Weighted Anderson clusters for the spin-(½, 3/2) Heisenberg comb

Each cell n ∈ ℤ has spins aₙ and bₙ of lengths ½ and 3/2 (ħ = 1), and

H = Σₙ [aₙ·aₙ₊₁ + 0.75 aₙ·bₙ].

Bound the ground-state energy per cell, e, by sharing each coupling among its copies in a finite cluster, equally and then optimally.

Gaps and percentage ranges come from the printed, rounded bounds, and the ranges are rounded outwards (lower ends down, upper ends up).

If the translates of K add up to H, then e is at least K's lowest level. All bounds are verified and rounded outwards. On the consecutive sites a₁, b₁, a₂, equal shares give

K = a₁·a₂ + (3/4) a₁·b₁.

For total spin 3/2, with a₁ + b₁ of length 1 or 2, the matrix is [[−17/16, −√15/8], [−√15/8, 3/16]]. The sectors of K begin at −0.6875 for total spin ½ (1 multiplet), −(7 + 4√10)/16 ≈ −1.2281 for 3/2 (2) and 0.8125 for 5/2 (1). So e ≥ −1.229.

On the consecutive sites a₁, b₁, a₂, b₂, a₃ (written a₁…a₃), equal shares give

K = (1/2) (a₁·a₂ + a₂·a₃) + (3/8) (a₁·b₁ + a₂·b₂).

The sectors of K begin at −1.181 for total spin ½ (6 multiplets), −1.149 for 3/2 (8), −1.087 for 5/2 (7), −0.537 for 7/2 (4) and 0.8125 for 9/2 (1). So e ≥ −1.181.

The lowest multiplet has ⟨a₁·a₂⟩ = −0.27 and ⟨a₂·a₃⟩ = −0.42; ⟨a₁·b₁⟩ = −1.20 and ⟨a₂·b₂⟩ = −1.02. To first order, moving part of a positive coupling to a copy with a higher mean raises the level. Optimizing and rounding gives

K = 0.5 a₁·a₂ + 0.5 a₂·a₃ + 0.75 a₂·b₂.

For total spin 7/2, with a₁ + b₁, a₁ + b₁ + a₂ and a₁ + b₁ + a₂ + b₂ of lengths (1, 3/2, 3), (2, 3/2, 3), (2, 5/2, 3) or (2, 5/2, 4), the matrix is [[5/8, −√15/16, 0, 0], [−√15/16, −3/5, 13√6/40, 3√10/40], [0, 13√6/40, 31/160, −3√15/160], [0, 3√10/40, −3√15/160, 17/32]]. The sectors of K begin at −(5 + 6√5)/16 ≈ −1.15103 for total spin ½, −(5 + 6√5)/16 ≈ −1.15103 for 3/2, −(5 + 6√5)/16 ≈ −1.15103 for 5/2, −(5 + 6√5)/16 ≈ −1.15103 for 7/2 and 0.8125 for 9/2. So e ≥ −1.152. These shares leave b₁ out altogether. This cluster's −1.150 in the table below uses the shares before rounding.

Matrix-product states of bond dimension χ give e ≤ −1.092 (χ = 2), −1.107 (χ = 4), −1.111 (χ = 8) and −1.112 (χ = 16 to 48). For 8 of the 13 clusters tried, picked by their results, the table has the lower bound with equal shares, that level's total spin, and the bound with optimized shares. A gap is the distance to −1.112 as a fraction of |e| ≈ 1.112.

cluster | spins | states | equal shares | total spin | gap | optimized | gap | time
a₁b₁a₂ | 3 | 16 | −1.229 | 3/2 | 11% | −1.229 | 11% | 0.01 s
a₁…b₂ | 4 | 64 | −1.229 | 0 | 11% | −1.229 | 11% | 0.01 s
a₁…a₃ | 5 | 128 | −1.181 | ½ | 6.2% | −1.150 | 3.4% | 0.03 s
a₁…b₃ | 6 | 512 | −1.158 | 1 | 4.1% | −1.141 | 2.6% | 0.03 s
a₁…a₄ | 7 | 1024 | −1.154 | 3/2 | 3.8% | −1.133 | 1.9% | 0.09 s
a₁…b₄ | 8 | 4096 | −1.148 | 0 | 3.2% | −1.132 | 1.8% | 0.8 s
a₁…a₅ | 9 | 8192 | −1.147 | ½ | 3.1% | −1.127 | 1.3% | 0.9 s
b₁…b₅ | 9 | 16384 | −1.148 | 3/2 | 3.2% | −1.132 | 1.8% | 3 s

So −1.127 ≤ e ≤ −1.112. The lower bound comes from the row a₁…a₅, whose shares are listed below. Optimized, a₁…b₃ already beats the −1.147 of nine spins with equal shares. The cluster b₁…b₅, which cuts a₁·a₂, a₁·b₁ on the left and a₅·a₆ on the right, leaves an optimized gap of 0.020, which is 1.3 times the 0.015 of a₁…a₅, which cuts a₀·a₁ on the left and a₅·a₆, a₅·b₅ on the right. On a₁…a₄ optimizing gains 0.021. With the rest kept equal, reweighting aₙ·aₙ₊₁ alone recovers 64% of the unrounded gain; aₙ·bₙ alone, 54% (separate gains need not add up).

On a₁…a₅, the rounded shares below, listed from left to right, prove e ≥ −1.127. At the optimum, some state of the lowest level gives all copies of a term one mean. The means are uncertified.

term | copies' means at equal shares | new shares | common mean at the optimum | trial state
aₙ·aₙ₊₁ | −0.27, −0.25, −0.26, −0.42 | 0.17, 0.4, 0.34, 0.09 | −0.275 | −0.256
aₙ·bₙ | −1.20, −1.14, −1.15, −1.03 | 0.03, 0.23, 0.34, 0.15 | −1.135 | −1.143

The classical energy is −0.8125, so fluctuations deepen it by 36.8 to 38.8%. Linear spin-wave theory gives −1.0920, above [−1.127, −1.112].

With coupling J on aₙ·bₙ, the cluster a₁…a₃ has these rounded best shares. The upper bounds use χ ≤ 16.

J | equal-share bound | shares of aₙ·aₙ₊₁ | aₙ·bₙ | e ≥ | e ≤
0.375 | −0.790 | 0.5, 0.5 | 0, 0.375 | −0.750 | −0.710
1.125 | −1.613 | 0.5, 0.5 | 0.1, 1.025 | −1.590 | −1.553
1.5 | −2.060 | 0.5, 0.5 | 0.25, 1.25 | −2.043 | −2.007
2.25 | −2.975 | 0.5, 0.5 | 0.25, 2 | −2.963 | −2.929